Proving Temple's hypothesis for ¹A′, ³A′ and ³A″ in He₃⁴⁺ (triangle with sides R and 3R/2 at 90°, R = 1.25 bohr)

Two electrons move in the continuum around fixed nuclei: He(1) is a distance R from He(2) and He(3) is 3R/2 from it, at an angle of 90°, where R = 1.25. In atomic units Ĥ = h₁ + h₂ + 1/r₁₂, with h = −∇²/2 − 2/r_He(1) − 2/r_He(2) − 2/r_He(3). Energies omit the nuclear repulsion, 4/1.25 + 4/1.875 + 4/2.2535 ≈ 7.108. The point group is Cs, with He(1) at (1.04, 0, 0), He(2) at (0.04, −0.75, 0) and He(3) at (−1.08, 0.75, 0). In each of the sectors ¹A′ (totally symmetric), ³A′ and ³A″ (transforming like z), the levels are E₀ ≤ E₁ ≤ …, with each multiplet counted once. How much repulsion must a bound on E₁ keep for Temple's inequality to bound E₀?

Bounds are rounded outwards (lower ones and ρ down, upper ones up). Gaps and widths come from the printed numbers, and the gaps are rounded up.

For a normalized ψ of K symmetrized correlated Gaussians, λ = ⟨Ĥ⟩ is an upper bound and r = (Ĥ − λ)ψ is the residual. If λ < ρ ≤ E₁, then (Ĥ − E₀)(Ĥ − ρ) ≥ 0, which gives Temple's E₀ ≥ λ − ‖r‖²/(ρ − λ). Even with half its kinetic energy, h is certified to stay above −7.4. So with T the electrons' kinetic energy and any s > 0, Ĥ + c ≥ (T + s)/2 for c = 14.8 + s/2. Dividing the product by Ĥ + c discounts the residual's short wavelengths, and gives the weighted bound E₀ ≥ λ − μ(ρ + c)/(ρ − λ) for a certified μ ≥ 2⟨r|(T + s)⁻¹|r⟩. Both norms are rounded up far enough to cover the rounding of λ.

The states of h below −1.52 are counted by the eigenvalues above 1 of its Birman–Schwinger kernel. Expanding that in 1518 Sturmians, with a bound on the rest, shows that eigenvalue number 13 is at most 0.944, so there are only 12: 9×a′ + 3×a″. Gaussian orbitals |i⟩ approximate those, and 3×a″ + 8×a′ more, marked °, allow for correlation. Bounds on their residuals prove h ≥ Σ eᵢ|i⟩⟨i| − 1.52(1 − P), where P projects on all 23. These are the main ones used below, with their radius about the centre of charge, their mean inverse distance from each kind of centre (which shows where they sit) and their e:

orbital | √⟨r²⟩ | ⟨1/r_He(1)⟩ | ⟨1/r_He(2)⟩ | ⟨1/r_He(3)⟩ | e
1a′ | 1.03 | 1.36 | 1.58 | 0.57 | −5.013
2a′ | 1.42 | 0.80 | 0.63 | 1.73 | −3.965
3a′ | 1.29 | 1.29 | 1.41 | 0.71 | −3.686
1a″ | 1.60 | 0.69 | 0.74 | 0.54 | −2.581
4a′ | 1.7 | 0.76 | 0.71 | 0.72 | −2.389
5a′ | 2.1 | 0.51 | 0.69 | 0.59 | −2.074
2a″ | 2.2 | 0.52 | 0.51 | 0.60 | −1.837
8a′ | 2.7 | 0.48 | 0.44 | 0.51 | −1.673
3a″ | 2.3 | 0.50 | 0.54 | 0.42 | −1.657
9a′ | 2.8 | 0.49 | 0.54 | 0.37 | −1.590
14a′° | 2.2 | 0.86 | 0.74 | 0.78 | −0.870
16a′° | 2.5 | 0.68 | 0.62 | 1.07 | −0.595
17a′° | 2.3 | 1.02 | 1.31 | 0.44 | −0.452

Without repulsion a configuration has its bare energy, the sum of its e. A state with an electron outside P is only known to lie above −5.013 − 1.52 = −6.533, a ceiling on every bound from these orbitals. Bazley's projection restores part of the repulsion: by Cauchy–Schwarz, 1/r₁₂ is at least the operator that is (Q r₁₂ Q)⁻¹ on a set Q of configurations and 0 elsewhere, so that replacement lowers every level. A bound is set either by an eigenvalue of the matrix inside Q or by something left outside. Q starts from the lowest two configurations. Each later step adds the lowest one outside if that holds the bound down, and otherwise the one that gains most at that step. The first few give a certificate: with their bare energies D on a diagonal and a rounded matrix M ≥ Q r₁₂ Q, completing squares in D + M⁻¹ − x leaves as many negative ones as there are eigenvalues below x. That is done with the exact M⁻¹ and shown rounded, without terms under 0.0005, and rounding M and x can leave it a little below the table's row for the same configurations. The conclusions use each table's last row, and not these short certificates. Each table also shows how far below λ the two bounds on E₀ fall with that ρ, rounded up.

¹A′ has 17·18/2 (a′⊗a′) + 6·7/2 (a″⊗a″) = 174 configurations. With K = 256 (21 s), λ = −9.001797, ‖r‖² = 0.227, s = 2, c = 15.8 and μ = 2.74×10⁻⁵.

added to Q | its bare energy | ρ set by | ρ | ρ − λ | Temple gap | weighted gap
nothing |  | 1a′ 2a′ | −8.978 | 0.023797 | 9.54 | 0.007855
(1a′)² | −5.013 − 5.013 = −10.026 | 1a′ 2a′ | −8.978 | 0.023797 | 9.54 | 0.007855
1a′ 2a′ | −5.013 − 3.965 = −8.978 | 1a′ 3a′ | −8.699 | 0.302797 | 0.750 | 0.000643
1a′ 3a′ | −5.013 − 3.686 = −8.699 | Q's matrix | −8.382 | 0.619797 | 0.367 | 0.000328
1a′ 4a′ | −5.013 − 2.389 = −7.402 | Q's matrix | −8.374 | 0.627797 | 0.362 | 0.000325
1a′ 8a′ | −5.013 − 1.673 = −6.686 | Q's matrix | −8.369 | 0.632797 | 0.359 | 0.000322
1a′ 16a′° | −5.013 − 0.595 = −5.608 | Q's matrix | −8.363 | 0.638797 | 0.356 | 0.000319
all 174 |  | Q's matrix | −8.313 | 0.688797 | 0.330 | 0.000298

Dropping the repulsion already gives ρ > λ. For the first three, with x = −8.383:

rows of M | rows of M⁻¹, to four decimals | diagonal of D + M⁻¹ − x
1.160  −0.180  0.131 | 0.8832  0.0794  −0.0781 | −0.7598
−0.180  1.702  −0.305 | 0.0794  0.6234  0.1535 | 0.0284
0.131  −0.305  1.171 | −0.0781  0.1535  0.9027 | 0.5867

The quadratic form is about −0.760(v₁ − 0.105v₂ + 0.103v₃)² + 0.595(v₃ + 0.244v₂)² + 0.0012v₂². Outside Q nothing is below (2a′)² at −7.930, so E₁ ≥ −8.383, against the table's −8.382.

³A′ has 17·16/2 (a′⊗a′) + 6·5/2 (a″⊗a″) = 151 configurations. With K = 256 (20 s), λ = −8.433680, ‖r‖² = 0.184, s = 2, c = 15.8 and μ = 1.90×10⁻⁵.

added to Q | its bare energy | ρ set by | ρ | ρ − λ | Temple gap | weighted gap
nothing |  | 1a′ 3a′ | −8.699 | −0.265320 | no bound | no bound
1a′ 2a′ | −5.013 − 3.965 = −8.978 | Q's matrix | −8.476 | −0.042320 | no bound | no bound
1a′ 3a′ | −5.013 − 3.686 = −8.699 | Q's matrix | −8.076 | 0.357680 | 0.515 | 0.000411
3a′ 5a′ | −3.686 − 2.074 = −5.760 | Q's matrix | −8.070 | 0.363680 | 0.506 | 0.000404
3a′ 14a′° | −3.686 − 0.870 = −4.556 | Q's matrix | −8.065 | 0.368680 | 0.500 | 0.000399
1a′ 9a′ | −5.013 − 1.590 = −6.603 | Q's matrix | −8.061 | 0.372680 | 0.494 | 0.000395
1a′ 17a′° | −5.013 − 0.452 = −5.465 | Q's matrix | −8.055 | 0.378680 | 0.486 | 0.000389
all 151 |  | Q's matrix | −8.022 | 0.411680 | 0.447 | 0.000359

In this order it takes two configurations to lift ρ above λ. For the first three, with x = −8.071:

rows of M | rows of M⁻¹, to four decimals | diagonal of D + M⁻¹ − x
1.990  −0.154  −0.110 | 0.5080  0.0513  0.0279 | −0.3990
−0.154  1.633  −0.197 | 0.0513  0.6238  0.0543 | −0.0042
−0.110  −0.197  2.368 | 0.0279  0.0543  0.4281 | 2.7391

The quadratic form is about 2.739(v₃ + 0.010v₁ + 0.020v₂)² − 0.399(v₁ − 0.127v₂)² + 0.0011v₂². Outside Q nothing is below 2a′ 3a′ at −7.651, so E₁ ≥ −8.071, against the table's −8.070.

³A″ has 17·6 (a′⊗a″) = 102 configurations. With K = 256 (33 s), λ = −6.98377, ‖r‖² = 0.126, s = 5, c = 17.3 and μ = 5.45×10⁻⁵.

added to Q | its bare energy | ρ set by | ρ | ρ − λ | Temple gap | weighted gap
nothing |  | 1a′ 2a″ | −6.850 | 0.13377 | 0.942 | 0.00426
1a′ 1a″ | −5.013 − 2.581 = −7.594 | 1a′ 2a″ | −6.850 | 0.13377 | 0.942 | 0.00426
1a′ 2a″ | −5.013 − 1.837 = −6.850 | 1a′ 3a″ | −6.670 | 0.31377 | 0.402 | 0.00185
1a′ 3a″ | −5.013 − 1.657 = −6.670 | 2a′ 1a″ | −6.546 | 0.43777 | 0.288 | 0.00134
2a′ 1a″ | −3.965 − 2.581 = −6.546 | ceiling | −6.533 | 0.45077 | 0.280 | 0.00131

Dropping the repulsion already gives ρ > λ. For the first three, with x = −6.415:

rows of M | rows of M⁻¹, to four decimals | diagonal of D + M⁻¹ − x
1.817  −0.190  −0.066 | 0.5556  0.0450  0.0148 | −0.6234
−0.190  2.330  0.043 | 0.0450  0.4330  −0.0067 | −0.0020
−0.066  0.043  2.346 | 0.0148  −0.0067  0.4268 | 0.1718

The quadratic form is about −0.623(v₁ − 0.072v₂ − 0.024v₃)² + 0.172(v₃ − 0.033v₂)² + 0.0011v₂². Outside Q nothing is below 2a′ 1a″ at −6.546, so E₁ ≥ −6.546.

Below, E₀ is enclosed by λ and the smallest gap. Separate Ritz calculations bound E₁ from above. The width of E₀'s enclosure is given relative to the ionization energy (the ion's ground energy, from a separate trial function, less this level's upper bound: −5.011 + 9.001 = 3.990 for ¹A′, −5.011 + 8.433 = 3.422 for ³A′, −5.011 + 6.983 = 1.972 for ³A″).

sector | leading configurations of E₀ → E₁ (uncertified) | E₀ | width | E₁ | E₁ − E₀
¹A′ | (1a′)² (93%) → 1a′ 2a′ (87%) | [−9.002095, −9.001797] | 0.0075% | [−8.313, −8.287] | [0.688, 0.716]
³A′ | 1a′ 2a′ (97%) → 1a′ 3a′ (97%) | [−8.434039, −8.433680] | 0.010% | [−8.022, −8.007] | [0.411, 0.428]
³A″ | 1a′ 1a″ (98%) → not identified | [−6.98508, −6.98377] | 0.066% | [−6.533, −6.357] | [0.450, 0.629]

The second Ritz value of ψ's Gaussians, −7.998 in ³A′, is above E₁ and would be a false ρ. The lowest triplet is ³A′, as the same methods give ³A″ ≥ −6.98508.